A Robin wall in a quartic potential

(a) A particle on x > 0, with ψ′(0) = −(3/2)ψ(0), has H = −d²/dx² + V with V = 4x⁴ + 2x² − x/4 (ħ²/2m = 1). Enclose its lowest energy E₀.
(b) As in (a), with V = 4x⁴ + 2x² − 2x.
(c) As in (a), with V = 4x⁴ + 2x² − 9x.

Bounds are rounded outwards (lower ones down, upper ones up). Gaps and percentages come from the rounded numbers as printed.

(a) The energy is ∫(ψ′² + Vψ²) − (3/2)ψ(0)². Completing the square with any W gives ∫((ψ′ + Wψ)² + Uψ²), with U = V + W′ − W², plus a boundary term. The boundary term is (W(0) − 3/2)ψ(0)², so W(0) = 3/2 gives E₀ ≥ inf U.

For W = 3/2, U = 4x⁴ + 2x² − x/4 − 9/4, and
  U + 289/128 = 4x⁴ + 2x² − x/4 + 1/128 = 2(x − 1/16)² + 4x⁴ ≥ 0
so E₀ ≥ −289/128 > −2.258.

With W = 3/2 + ax, inf U is largest near a = 0.439. For W = 3/2 + x/2, U = 4x⁴ + 2x² − x/4 + 1/2 − (x²/4 + 3x/2 + 9/4), and
  U + 113/54 = 4x⁴ + 7x²/4 − 7x/4 + 37/108 = (x − 1/3)²(4x² + 8x/3 + 37/12) + x/108 ≥ 0
so E₀ ≥ −113/54 > −2.093.

With W = 3/2 + ax + bx², inf U is largest near a = 0.437 and b = 1.04. For W = 3/2 + 11x/25 + x², U = 4x⁴ + 2x² − x/4 + 2x + 11/25 − (x⁴ + 22x³/25 + 1996x²/625 + 33x/25 + 9/4), and
  U + 73/40 = x(x − 1/2)²(3x + 53/25) + (1/6)(x − 3/10)² + 73x²/7500 ≥ 0
so E₀ ≥ −73/40 = −1.825.

Upper bound. In this form of the energy a trial state needs no condition at 0. Take ψ = (1 + 3x/2)φ with φ = e^(−3x), so that ψ′/φ = −9x/2 − 3/2. Averaging over the normalized φ², ⟨xⁿ⁺¹⟩/⟨xⁿ⟩ = (n + 1)/6, so ⟨x⟩ = 1/6, ⟨x²⟩ = 1/18, ⟨x³⟩ = 1/36, ⟨x⁴⟩ = 1/54, ⟨x⁵⟩ = 5/324 and ⟨x⁶⟩ = 5/324. Then
  norm = ⟨9x²/4 + 3x + 1⟩ = 1/8 + 1/2 + 1 = 13/8
  kinetic = ⟨81x²/4 + 27x/2 + 9/4⟩ = 9/8 + 9/4 + 9/4 = 45/8
  potential = ⟨9x⁶ + 12x⁵ + 17x⁴/2 + 87x³/16 + 5x²/4 − x/4⟩ = 5/36 + 5/27 + 17/108 + 29/192 + 5/72 − 1/24 = 1141/1728
Also ψ(0)²/∫φ² = 6, so E₀ ≤ (45/8 + 1141/1728 − 9)/(13/8) = −4691/2808 < −1.670.

So −1.825 ≤ E₀ ≤ −1.670, a gap of 31% of the height above the sum of min V and the bare contact level (0.508). Numerically (uncertified) E₀ ≈ −1.7500. On the same scale the lower bounds −2.258, −2.093 and −1.825 miss it by 100%, 68% and 15%, and the upper by 16%.

(b) The boundary term is (W(0) − 3/2)ψ(0)², so W(0) = 3/2 gives E₀ ≥ inf U.

For W = 3/2, U = 4x⁴ + 2x² − 2x − 9/4, and
  U + 8/3 = 4x⁴ + 2x² − 2x + 5/12 = (x − 1/3)²(4x² + 8x/3 + 206/63) + (4/63)(x − 11/12)² ≥ 0
so E₀ ≥ −8/3 > −2.667.

With W = 3/2 + ax + bx², inf U is largest near a = −0.0168 and b = 1.32. For W = 3/2 − x/40 + 5x²/4, U = 4x⁴ + 2x² − 2x + 5x/2 − 1/40 − (25x⁴/16 − x³/16 + 6001x²/1600 − 3x/40 + 9/4), and
  U + 91/40 = 39x⁴/16 + x³/16 − 2801x²/1600 + 23x/40 = x(x − 1/2)²(39x/16 + 451/200) + (49/200)x(x − 3/14)² ≥ 0
so E₀ ≥ −91/40 = −2.275.

Upper bound. Take ψ = (1 + 2x)φ with φ = e^(−3x), so that ψ′/φ = −6x − 1. Averaging over the normalized φ², ⟨xⁿ⁺¹⟩/⟨xⁿ⟩ = (n + 1)/6, so ⟨x⟩ = 1/6, ⟨x²⟩ = 1/18, ⟨x⁴⟩ = 1/54, ⟨x⁵⟩ = 5/324 and ⟨x⁶⟩ = 5/324. Then
  norm = ⟨4x² + 4x + 1⟩ = 2/9 + 2/3 + 1 = 17/9
  kinetic = ⟨36x² + 12x + 1⟩ = 2 + 2 + 1 = 5
  potential = ⟨16x⁶ + 16x⁵ + 12x⁴ − 6x² − 2x⟩ = 20/81 + 20/81 + 2/9 − 1/3 − 1/3 = 4/81
Also ψ(0)²/∫φ² = 6, so E₀ ≤ (5 + 4/81 − 9)/(17/9) = −320/153 < −2.091.

So −2.275 ≤ E₀ ≤ −2.091, a gap of 41% of the height above the sum of min V and the bare contact level (0.452). Numerically (uncertified) E₀ ≈ −2.1936. On the same scale the lower bounds −2.667 and −2.275 miss it by 105% and 18%, and the upper by 23%.

(c) The boundary term is (W(0) − 3/2)ψ(0)², so W(0) = 3/2 gives E₀ ≥ inf U.

For W = 3/2, U = 4x⁴ + 2x² − 9x − 9/4, and
  U + 53/8 = 4x⁴ + 2x² − 9x + 35/8 = 4(x² − 1/2)² + 6(x − 3/4)² ≥ 0
so E₀ ≥ −53/8 > −6.63.

With W = 3/2 + ax + bx², inf U is largest near a = −2.21 and b = 2.00. For W = 3/2 − 2x + 2x², U = 4x⁴ + 2x² − 9x + 4x − 2 − (4x⁴ − 8x³ + 10x² − 6x + 9/4), and
  U + 29/6 = 8x³ − 8x² + x + 7/12 = (x − 3/5)²(8x + 8/5) + x/25 + 11/1500 ≥ 0
so E₀ ≥ −29/6 > −4.84.

Upper bound. Take ψ = (1 + 2x)φ with φ = e^(−3x), so that ψ′/φ = −6x − 1. Averaging over the normalized φ², ⟨xⁿ⁺¹⟩/⟨xⁿ⟩ = (n + 1)/6, so ⟨x⟩ = 1/6, ⟨x²⟩ = 1/18, ⟨x³⟩ = 1/36, ⟨x⁴⟩ = 1/54, ⟨x⁵⟩ = 5/324 and ⟨x⁶⟩ = 5/324. Then
  norm = ⟨4x² + 4x + 1⟩ = 2/9 + 2/3 + 1 = 17/9
  kinetic = ⟨36x² + 12x + 1⟩ = 2 + 2 + 1 = 5
  potential = ⟨16x⁶ + 16x⁵ + 12x⁴ − 28x³ − 34x² − 9x⟩ = 20/81 + 20/81 + 2/9 − 7/9 − 17/9 − 3/2 = −559/162
Also ψ(0)²/∫φ² = 6, so E₀ ≤ (5 − 559/162 − 9)/(17/9) = −71/18 < −3.94.

Take ψ = (1 + 2x + 8x²)φ with φ = e^(−4x), so that ψ′/φ = −32x² + 8x − 2. Averaging over the normalized φ², ⟨xⁿ⁺¹⟩/⟨xⁿ⟩ = (n + 1)/8, so ⟨x⟩ = 1/8, ⟨x²⟩ = 1/32, ⟨x³⟩ = 3/256, ⟨x⁴⟩ = 3/512, ⟨x⁵⟩ = 15/4096, ⟨x⁶⟩ = 45/16384, ⟨x⁷⟩ = 315/131072 and ⟨x⁸⟩ = 315/131072. Then
  norm = ⟨64x⁴ + 32x³ + 20x² + 4x + 1⟩ = 3/8 + 3/8 + 5/8 + 1/2 + 1 = 23/8
  kinetic = ⟨1024x⁴ − 512x³ + 192x² − 32x + 4⟩ = 6 − 6 + 6 − 4 + 4 = 6
  potential = ⟨256x⁸ + 128x⁷ + 208x⁶ − 496x⁵ − 244x⁴ − 172x³ − 34x² − 9x⟩ = 315/512 + 315/1024 + 585/1024 − 465/256 − 183/128 − 129/64 − 17/16 − 9/8 = −3049/512
Also ψ(0)²/∫φ² = 8, so E₀ ≤ (6 − 3049/512 − 12)/(23/8) = −6121/1472 < −4.15.

So −4.84 ≤ E₀ ≤ −4.15, a gap of 29% of the height above the sum of min V and the bare contact level (2.36). Numerically (uncertified) E₀ ≈ −4.256. On the same scale the lower bounds −6.63 and −4.84 miss it by 101% and 25%, and the upper bounds −3.94 and −4.15 by 13% and 4.5%.